The order of the low levels of LiHeH⁴⁺ (isosceles triangle with apex angle 90°, R = 2 bohr)

Two electrons move in the continuum around fixed nuclei: Li and He are each a distance R from H, at an angle of 90°, where R = 2. In atomic units Ĥ = h₁ + h₂ + 1/r₁₂, with h = −∇²/2 − 3/r_Li − 1/r_H − 2/r_He. Energies omit the nuclear repulsion, 2/2 + 3/2 + 6/2.8284 ≈ 4.621. The point group is Cs, with Li at (1.20, 0, 0), H at (−0.46, −1.11, 0) and He at (−1.57, 0.55, 0). Levels are numbered 1¹A′, 2¹A′, … in each sector. How much of their order can be proved?

Bounds are rounded outwards (lower ones down, upper ones up). Gaps come from the printed numbers.

The states of h below −0.88 are counted by the eigenvalues above 1 of its Birman–Schwinger kernel. Expanding that in 1950 Sturmians, with a bound on the rest, shows that eigenvalue number 28 is at most 0.995, so there are only 27: 18×a′ + 9×a″. Gaussian orbitals |i⟩ approximate those, and 6×a′ + 2×a″ more allow for correlation. Bounds on their residuals prove h ≥ Σ eᵢ|i⟩⟨i| − 0.88(1 − P), where P projects on all 35. These are the main ones used below, with their radius about the centre of charge, their mean inverse distance from each kind of centre (which shows where they sit) and their e:

orbital | √⟨r²⟩ | ⟨1/r_Li⟩ | ⟨1/r_H⟩ | ⟨1/r_He⟩ | e
1a′ | 1.31 | 3.02 | 0.51 | 0.36 | −5.775
2a′ | 1.71 | 0.40 | 0.59 | 1.86 | −3.650
3a′ | 1.51 | 0.66 | 1.15 | 0.73 | −2.852
4a′ | 1.73 | 0.76 | 0.51 | 0.52 | −2.348
1a″ | 1.8 | 0.74 | 0.51 | 0.41 | −2.308

Without repulsion a configuration has its bare energy, the sum of its e. A state with an electron outside P is only known to lie above −5.775 − 0.88 = −6.655, a ceiling on every bound from these orbitals. Bazley's projection restores part of the repulsion: by Cauchy–Schwarz, 1/r₁₂ is at least the operator that is (Q r₁₂ Q)⁻¹ on a set Q of configurations and 0 elsewhere, so that replacement lowers every level. Here Q holds all 1225 products, and the true Ĥ in the same space gives upper bounds (18 s). Each gap is relative to the level's distance below the one-electron ion at −5.714.

level | leading configuration (uncertified) | its bare energy | lower | upper | gap
1¹A′ | (1a′)² 95% | −5.775 − 5.775 = −11.550 | −9.973 | −9.708 | 6.6%
1³A′ | 1a′ 2a′ 99% | −5.775 − 3.650 = −9.425 | −9.042 | −8.955 | 2.7%
2¹A′ | 1a′ 2a′ 98% | −5.775 − 3.650 = −9.425 | −9.036 | −8.945 | 2.8%
2³A′ | 1a′ 3a′ 97% | −5.775 − 2.852 = −8.627 | −8.083 | −7.992 | 4.0%
3¹A′ | 1a′ 3a′ 92% | −5.775 − 2.852 = −8.627 | −8.039 | −7.931 | 4.9%
3³A′ | 1a′ 4a′ 88% | −5.775 − 2.348 = −8.123 | −7.524 | −7.441 | 4.8%
1³A″ | 1a′ 1a″ 86% | −5.775 − 2.308 = −8.083 | −7.502 | −7.428 | 4.3%
4¹A′ | 1a′ 4a′ 82% | −5.775 − 2.348 = −8.123 | −7.479 | −7.377 | 6.1%
1¹A″ | 1a′ 1a″ 79% | −5.775 − 2.308 = −8.083 | −7.478 | −7.398 | 4.8%

The same calculation puts every other level at −7.241 or above, so exactly 5·1 + 4·3 = 17 states lie lower, counting each level's spin and spatial degeneracy. The proved order is 1¹A′ < {1³A′, 2¹A′} < {2³A′, 3¹A′} < {3³A′, 1³A″, 4¹A′, 1¹A″}, with chains of overlapping enclosures in braces.

Separate Temple–Lehmann bounds with correlated Gaussians narrow 1¹A′ to [−9.7214609, −9.7214236], 1³A′ to [−8.9565513, −8.9564662] and 1³A″ to [−7.43315, −7.43107]. That also proves that 3³A′ lies below 1³A″.

Where one configuration makes up at least half of both a triplet and a singlet of the same symmetry, the best of these enclosures test Hund's rule. The means are those of the pure configuration in each spin:

configuration | levels | ⟨r₁₂⟩ | ⟨1/r₁₂⟩ | singlet − triplet | lower level
1a′ 2a′ | 1³A′, 2¹A′ | 2.72, 2.71 | 0.394, 0.405 | [−0.0795338, 0.0115513] | undecided
1a′ 3a′ | 2³A′, 3¹A′ | 2.03, 1.98 | 0.581, 0.666 | [−0.047, 0.152] | undecided
1a′ 4a′ | 3³A′, 4¹A′ | 1.80, 1.72 | 0.678, 0.788 | [−0.038, 0.147] | undecided
1a′ 1a″ | 1³A″, 1¹A″ | 1.80, 1.72 | 0.670, 0.765 | [−0.04693, 0.03515] | undecided